Local energies for the Bose–Hubbard model on a graph of seven sites and eleven bonds

The bonds ⟨ij⟩ are 1–2, 1–3, 1–4, 1–5, 2–4, 2–6, 3–5, 3–6, 4–6, 5–6, 6–7. N bosons have H = −Σ t(bᵢ†bⱼ + bⱼ†bᵢ) + Σ U nᵢ(nᵢ − 1)/2. Enclose the lowest eigenvalue E₀ for
  (a) N = 2; t = 3 on 2–4, 3–5 and 1 elsewhere; U = −2 on site 6, 20 on sites 1, 7 and 8 elsewhere
  (b) N = 2; t = 2; U = −1

Bounds are rounded outwards (lower ones down, upper ones up). Percentages come from the rounded numbers as printed.

(a) Use the symmetric wavefunction ψ of the N positions, labelled by the sites' occupations. A hop from a site with n bosons then carries a factor n. No off-diagonal element is positive, so by Perron–Frobenius some ground state is nonnegative and has every symmetry. Up to the site permutations (2 3 4 5) and (2 4), the amplitudes (with their weights) are ψ₁ on 2000000 (1), ψ₂ on 1100000 (8), ψ₃ on 1000010 (2), ψ₄ on 1000001 (2), ψ₅ on 0200000 (4), ψ₆ on 0110000 (8), ψ₇ on 0101000 (4), ψ₈ on 0100010 (8), ψ₉ on 0100001 (8), ψ₁₀ on 0000020 (1), ψ₁₁ on 0000011 (2), ψ₁₂ on 0000002 (1). The weight w counts the configurations that share an amplitude, times N!/Π nᵢ!. H is symmetric for the squared norm Σ wψ², and ⟨H⟩ = Σ wψ(Hψ)/Σ wψ². On the amplitudes, H acts as
  (Hψ)₁ = 20ψ₁ − 8ψ₂
  (Hψ)₂ = −ψ₁ − 3ψ₂ − ψ₃ − ψ₅ − 2ψ₆ − ψ₇
  (Hψ)₃ = −4ψ₂ − ψ₄ − 4ψ₈
  (Hψ)₄ = −ψ₃ − 4ψ₉
  (Hψ)₅ = −2ψ₂ + 8ψ₅ − 6ψ₇ − 2ψ₈
  (Hψ)₆ = −2ψ₂ − 6ψ₆ − 2ψ₈
  (Hψ)₇ = −2ψ₂ − 6ψ₅ − 2ψ₈
  (Hψ)₈ = −ψ₃ − ψ₅ − 2ψ₆ − ψ₇ − 3ψ₈ − ψ₉ − ψ₁₀
  (Hψ)₉ = −ψ₄ − ψ₈ − 3ψ₉ − ψ₁₁
  (Hψ)₁₀ = −8ψ₈ − 2ψ₁₀ − 2ψ₁₁
  (Hψ)₁₁ = −4ψ₉ − ψ₁₀ − ψ₁₂
  (Hψ)₁₂ = −2ψ₁₁ + 20ψ₁₂
The row sums are 12, −9, −9, −5, −2, −10, −10, −10, −6, −12, −6, 18, so E₀ ≥ −12 (Gershgorin).

For any positive ψ, the lowest level is a weighted average of the entry-by-entry ratios Hψ/ψ, as the overlap of ψ with that nonnegative ground state shows. So the least ratio is a lower bound (Barta), while ⟨H⟩ is an upper bound. ψ = (1, 3, 4, 2, 2, 4, 3, 4, 2, 5, 2, 1) gives Hψ = (−4, −27, −30, −12, −16, −38, −26, −36, −14, −46, −14, 16), with ratios of about −4, −9, −7.5, −6, −8, −9.5, −8.67, −9, −7, −9.2, −7, 16. The least gives E₀ ≥ −19/2 = −9.5, and ⟨H⟩ = (−4 − 648 − 240 − 48 − 128 − 1216 − 312 − 1152 − 224 − 230 − 56 + 16)/(1 + 72 + 32 + 8 + 16 + 128 + 36 + 128 + 32 + 25 + 8 + 1) = −4242/487 ≤ −8.7104.

ψ = (4, 13, 14, 4, 8, 19, 12, 16, 5, 20, 5, 1) gives Hψ = (−24, −115, −120, −34, −66, −172, −106, −145, −40, −178, −41, 10), with ratios of about −6, −8.85, −8.57, −8.5, −8.25, −9.05, −8.83, −9.06, −8, −8.9, −8.2, 10. The least gives E₀ ≥ −145/16 = −9.0625, and ⟨H⟩ = (−96 − 11960 − 3360 − 272 − 2112 − 26144 − 5088 − 18560 − 1600 − 3560 − 410 + 10)/(16 + 1352 + 392 + 32 + 256 + 2888 + 576 + 2048 + 200 + 400 + 50 + 1) ≤ −8.9090.

Hence −9.0625 ≤ E₀ ≤ −8.9090, a gap of 2.2% of the trial energy's depth below the best unsymmetrized configuration (at −2). Numerically (uncertified) E₀ ≈ −8.9220, so the lower bound has 92% of the slack.

(b) Now
  (Hψ)₁ = −ψ₁ − 16ψ₂
  (Hψ)₂ = −2ψ₁ − 2ψ₂ − 2ψ₃ − 2ψ₅ − 4ψ₆ − 2ψ₇
  (Hψ)₃ = −8ψ₂ − 2ψ₄ − 8ψ₈
  (Hψ)₄ = −2ψ₃ − 8ψ₉
  (Hψ)₅ = −4ψ₂ − ψ₅ − 4ψ₇ − 4ψ₈
  (Hψ)₆ = −4ψ₂ − 4ψ₆ − 4ψ₈
  (Hψ)₇ = −4ψ₂ − 4ψ₅ − 4ψ₈
  (Hψ)₈ = −2ψ₃ − 2ψ₅ − 4ψ₆ − 2ψ₇ − 2ψ₈ − 2ψ₉ − 2ψ₁₀
  (Hψ)₉ = −2ψ₄ − 2ψ₈ − 2ψ₉ − 2ψ₁₁
  (Hψ)₁₀ = −16ψ₈ − ψ₁₀ − 4ψ₁₁
  (Hψ)₁₁ = −8ψ₉ − 2ψ₁₀ − 2ψ₁₂
  (Hψ)₁₂ = −4ψ₁₁ − ψ₁₂
The row sums are −17, −14, −18, −10, −13, −12, −12, −16, −8, −21, −12, −5, so E₀ ≥ −21.

ψ = (4, 3, 4, 2, 3, 3, 3, 4, 2, 6, 2, 1) gives Hψ = (−52, −46, −60, −24, −43, −40, −40, −56, −20, −78, −30, −9), with ratios of about −13, −15.33, −15, −12, −14.33, −13.33, −13.33, −14, −10, −13, −15, −9. The least gives E₀ ≥ −46/3 ≥ −15.3334, and ⟨H⟩ = (−208 − 1104 − 480 − 96 − 516 − 960 − 480 − 1792 − 320 − 468 − 120 − 9)/(16 + 72 + 32 + 8 + 36 + 72 + 36 + 128 + 32 + 36 + 8 + 1) = −6553/477 ≤ −13.7379.

ψ = (15, 12, 15, 5, 11, 10, 11, 13, 4, 18, 6, 2) gives Hψ = (−207, −168, −210, −62, −155, −140, −144, −184, −56, −250, −72, −26), with ratios of about −13.8, −14, −14, −12.4, −14.09, −14, −13.09, −14.15, −14, −13.89, −12, −13. The least gives E₀ ≥ −184/13 ≥ −14.1539, and ⟨H⟩ = (−3105 − 16128 − 6300 − 620 − 6820 − 11200 − 6336 − 19136 − 1792 − 4500 − 864 − 52)/(225 + 1152 + 450 + 50 + 484 + 800 + 484 + 1352 + 128 + 324 + 72 + 4) ≤ −13.9100.

Hence −14.1539 ≤ E₀ ≤ −13.9100, a gap of 1.9% of the trial energy's depth below the best unsymmetrized configuration (at −1). Numerically E₀ ≈ −13.9213, so the lower bound has 95% of the slack.